Ten pairs in 20 levels of a Dirac cone, with a separable coupling

A grain has 20 twofold levels at ε₁, …, ε₂₀ = 0, 0.5, 1.1, 1.6, 2.3, 3, 3.7, 4.6, 5.7, 7.3, 11.7, 13.3, 14.4, 15.3, 16, 16.7, 17.4, 17.9, 18.5, 19. With b_i† creating a pair in level i and n_i = b_i†b_i = 0 or 1, H = Σ 2ε_i n_i − Σ G_ij b_i†b_j, where G_ij = 3.2·ij/400. Bound the lowest energy E of 20 electrons that are all paired (184,756 states).

Bounds are rounded outwards (lower ones down, upper ones up). Gaps come from the printed numbers.

The best single filling of ten levels gives E ≤ 59.6 − 3.08 = 56.52. Second-order perturbation theory lowers that by 1.6²/21 + 1.52²/20.3 + 1.44²/19.4 + 1.36²/18.7 + … (100 terms) ≈ 2.935, to 53.585, which the bounds below show to be over E. ⟨H⟩ is linear in the positive matrix P_ij = ⟨b_i†b_j⟩ of trace 10, and a single pair's energies are ≥ −0.39, 0.18, 1.24, 2.46, …, so E ≥ 10·(−0.39) = −3.90. Yang's cap of 10·11/20 = 11/2 on P's eigenvalues gives E ≥ (11/2)·(−0.39) + (9/2)·0.18 ≥ −1.34.

Projected BCS gives E ≤ 40.144 and diagonalization gives E ≤ 40.088, a gain of 16.432 on the single filling, and gaps are shares of that. Minimizing ⟨H⟩ under more and more conditions that every state obeys (⪰ 0 marks a Gram matrix) gives lower bounds:
(1) P ⪰ 0, ⟨n_i⟩ ≤ 1 and Σ⟨n_i⟩ = 10 (210 moments, 90 ms): E ≥ −2.823, gap 261%. This optimum has |P(1,2)| = 1.00, above √((1 − ⟨n₁⟩)(1 − ⟨n₂⟩)) = √((1 − 1.00)(1 − 1.00)), which (2) forbids.
(2) Holes, ⟨b_i b_j†⟩ ⪰ 0 (210 moments, 0.1 s): E ≥ 11.656, gap 173%.
(3) Positive density matrices for all 190 sets of two levels (400 moments, 0.6 s): E ≥ 11.656, no gain to these digits.
(4) ⟨n_i n_j⟩ ⪰ 0 and Σ_j ⟨n_i n_j⟩ = 10⟨n_i⟩ (400 moments, 0.6 s): E ≥ 39.576, gap 3.1%.
(5) The 40 matrices ⟨m b_i†b_j + (1 − m) b_j b_i†⟩ ⪰ 0, with m = n_k or 1 − n_k and i, j ≠ k (400 moments, 1 s): E ≥ 39.576, no gain to these digits.
At (5), dropping (2) gives 39.568, (3) gives 13.055 and (4) gives 25.081.

Some of the moments at some of these optima (uncertified), beside the trial states':
optimum | (1) | (2) | (4) | projected BCS | diagonalization
⟨n₁⟩ | 1.00 | 0.96 | 1.00 | 1.00 | 1.00
⟨n₇⟩ | 0.74 | 0.50 | 0.81 | 0.81 | 0.81
⟨n₈⟩ | 0.63 | 0.50 | 0.74 | 0.73 | 0.73
⟨n₉⟩ | 0.52 | 0.50 | 0.65 | 0.63 | 0.64
⟨n₁₀⟩ | 0.39 | 0.50 | 0.51 | 0.49 | 0.49
⟨n₁₁⟩ | 0.18 | 0.47 | 0.20 | 0.21 | 0.21
⟨n₁₂⟩ | 0.17 | 0.41 | 0.17 | 0.17 | 0.17
⟨n₁₃⟩ | 0.17 | 0.39 | 0.16 | 0.16 | 0.16
⟨n₁₄⟩ | 0.17 | 0.39 | 0.15 | 0.16 | 0.15
⟨n₂₀⟩ | 0.23 | 0.47 | 0.16 | 0.16 | 0.16
P(10,1) | 0.62 | 0.14 | 0.02 | 0.03 | 0.03
P(10,9) | 0.45 | 0.50 | 0.30 | 0.27 | 0.27
P(10,11) | 0.27 | 0.49 | 0.25 | 0.23 | 0.23
P(10,12) | 0.26 | 0.45 | 0.22 | 0.21 | 0.21
P(10,20) | 0.30 | 0.49 | 0.20 | 0.21 | 0.21
P's top eigenvalue | 10.00 | 8.55 | 3.03 | 3.03 | 3.02

In all, E is 39.576 to 40.088, with the lower bound from step (4), whose own certificate isn't printed. Other sectors are bounded by separate runs of step (5) and of the trial states. A single electron added to level 11 blocks it and brings ε = 11.7, for an energy of 54.730 to 55.235, while 10 pairs have 39.576 to 40.088 and 11 have 54.318 to 54.758. The first minus the mean of the other two, an odd–even difference, is 7.307 to 8.288, so an unpaired electron in this level costs energy.